Shifting the density of three strictly correlated dipoles on 8 sites of a triangular lattice

A finite lattice model has three dipoles, at most one per site. Along two unit vectors at 60°, the sites are A (1,0), B (0,1), C (1,1), D (4,0), E (5,0), F (6,0), G (4,1), H (3,2):

   A     D E F
  B C     G
         H

The dipolar pair energy 200/r³ is rounded to w = 200, 38, 25, 11, 7, 5, 4, 3, 2, 2, 1 at squared distances r² = 1, 3, 4, 7, 9, 12, 13, 16, 21, 25, 31. For 0 ≤ x ≤ 0.6 the mean occupations are ρ = A 0.1 + x, B 0.8 − x, C 0.3, D 0.6 − x, E 0.7 − x, F 0.1 + x, G 0.4, H x. A plan is a mixture of configurations (lists of occupied sites) with these means, and V(x) is the least mean repulsion of any plan.

The pair energies are
    B   C  D   E   F   G   H
A 200 200  7   3   2   4   5
B     200  4   2   1   3   4
C         11   4   2   7  11
D            200  25 200  38
E                200 200  25
F                     38  11
G                        200

Lower bounds. For a potential u on the sites, let c be the least of repulsion minus summed u over the 56 configurations. Averaging over a plan gives V(x) ≥ c + Σ u_i ρ_i(x), a line of slope u_A + u_F + u_H − u_B − u_D − u_E. Each u below is optimal at the stated x, and a configuration that attains c is in brackets.
1. At x = 0, u = (173, 172, 178, 178, 176, 0, 177, 3) has c = 207 − 527 = −320 (ACE) and Σuρ = 509.1 − 350x, so V ≥ 189.1 − 350x.
2. At x = 0.6, u = (164, 162, 167, 30, 15, 0, 42, 16) has c = 211 − 373 = −162 (ACG) and Σuρ = 241.4 − 27x, so V ≥ 79.4 − 27x.
3. Lines 1 and 2 cross at x ≈ 0.34, where u = (164, 162, 167, 165, 163, 0, 177, 3) has c = 211 − 508 = −297 (ACG) and Σuρ = 480 − 323x, so V ≥ 183 − 323x.
4. Lines 1 and 3 cross at x ≈ 0.23, where u = (173, 171, 177, 175, 173, 0, 177, 3) has c = 207 − 523 = −316 (ACE) and Σuρ = 504.1 − 343x, so V ≥ 188.1 − 343x.
5. Lines 1 and 4 cross at x ≈ 0.14, where u = (173, 171, 177, 178, 176, 0, 177, 3) has c = 207 − 526 = −319 (ACE) and Σuρ = 508 − 349x, so V ≥ 189 − 349x.
6. Lines 3 and 4 cross at x ≈ 0.26, where u = (164, 162, 168, 166, 164, 0, 177, 3) has c = 211 − 509 = −298 (ACG) and Σuρ = 481.6 − 325x, so V ≥ 183.6 − 325x.

Upper bounds. At both ends, and wherever the highest line changes, a plan attains it:
x = 0: 0.3 BDE + 0.2 BDG + 0.1 ACE + 0.1 BCE + 0.1 BDF + 0.1 BEG + 0.1 CEG costs 0.3·206 + 0.2·207 + 0.1·207 + 0.1·206 + 0.1·30 + 0.1·205 + 0.1·211 = 189.1.
Lines 1 and 5, x = 0.1: 0.2 ACE + 0.2 BDF + 0.2 BDG + 0.1 BDE + 0.1 BEG + 0.1 BEH + 0.1 CEG costs 0.2·207 + 0.2·30 + 0.2·207 + 0.1·206 + 0.1·205 + 0.1·31 + 0.1·211 = 154.1.
Lines 5 and 4, x = 0.9/6 = 0.15: 0.25 BDF + 0.2 ACE + 0.2 BDG + 0.15 BEH + 0.1 CEG + 0.05 AEG + 0.05 BEG costs 0.25·30 + 0.2·207 + 0.2·207 + 0.15·31 + 0.1·211 + 0.05·207 + 0.05·205 = 136.65.
Lines 4 and 6, x = 4.5/18 = 0.25: 0.35 BDF + 0.2 ACG + 0.2 BEH + 0.1 AEG + 0.1 CEG + 0.05 AEH costs 0.35·30 + 0.2·211 + 0.2·31 + 0.1·207 + 0.1·211 + 0.05·33 = 102.35.
Lines 6 and 3, x = 0.6/2 = 0.3: 0.3 BDF + 0.2 ACG + 0.2 BEH + 0.1 AEG + 0.1 AEH + 0.1 CFG costs 0.3·30 + 0.2·211 + 0.2·31 + 0.1·207 + 0.1·33 + 0.1·47 = 86.1.
Lines 3 and 2, x = 103.6/296 = 0.35: 0.25 AEH + 0.25 BDF + 0.2 ACG + 0.1 BEH + 0.1 BFG + 0.1 CFG costs 0.25·33 + 0.25·30 + 0.2·211 + 0.1·31 + 0.1·42 + 0.1·47 = 69.95.
x = 0.6: 0.3 AFH + 0.2 ACG + 0.2 BFH + 0.1 AEH + 0.1 AFG + 0.1 CFG costs 0.3·18 + 0.2·211 + 0.2·16 + 0.1·33 + 0.1·44 + 0.1·47 = 63.2.
Mixing neighbouring plans attains it in between, so V is exact throughout. Its greatest sag below its end-to-end chord is 45.71, and relative to that the largest gap was 6.7% with 2 lines, 1.3% with 3 and 0.20% with 4 or 5.

At a kink two potentials are optimal, so their difference stops a combination of counts n from fluctuating:
x | slope | in every optimal plan
0.1 | −350 → −349 | n(BC) = 1
0.15 | −349 → −343 | n(DE) = 1
0.25 | −343 → −325 | n(FGH) = 1
0.3 | −325 → −323 | n(CDE) = 1
0.35 | −323 → −27 | 13n(H) − 135n(DG) − 148n(E) = −135, and also n(DEG) = 1
For any bias b between −323 and −27, V(x) − bx is least at x = 0.35.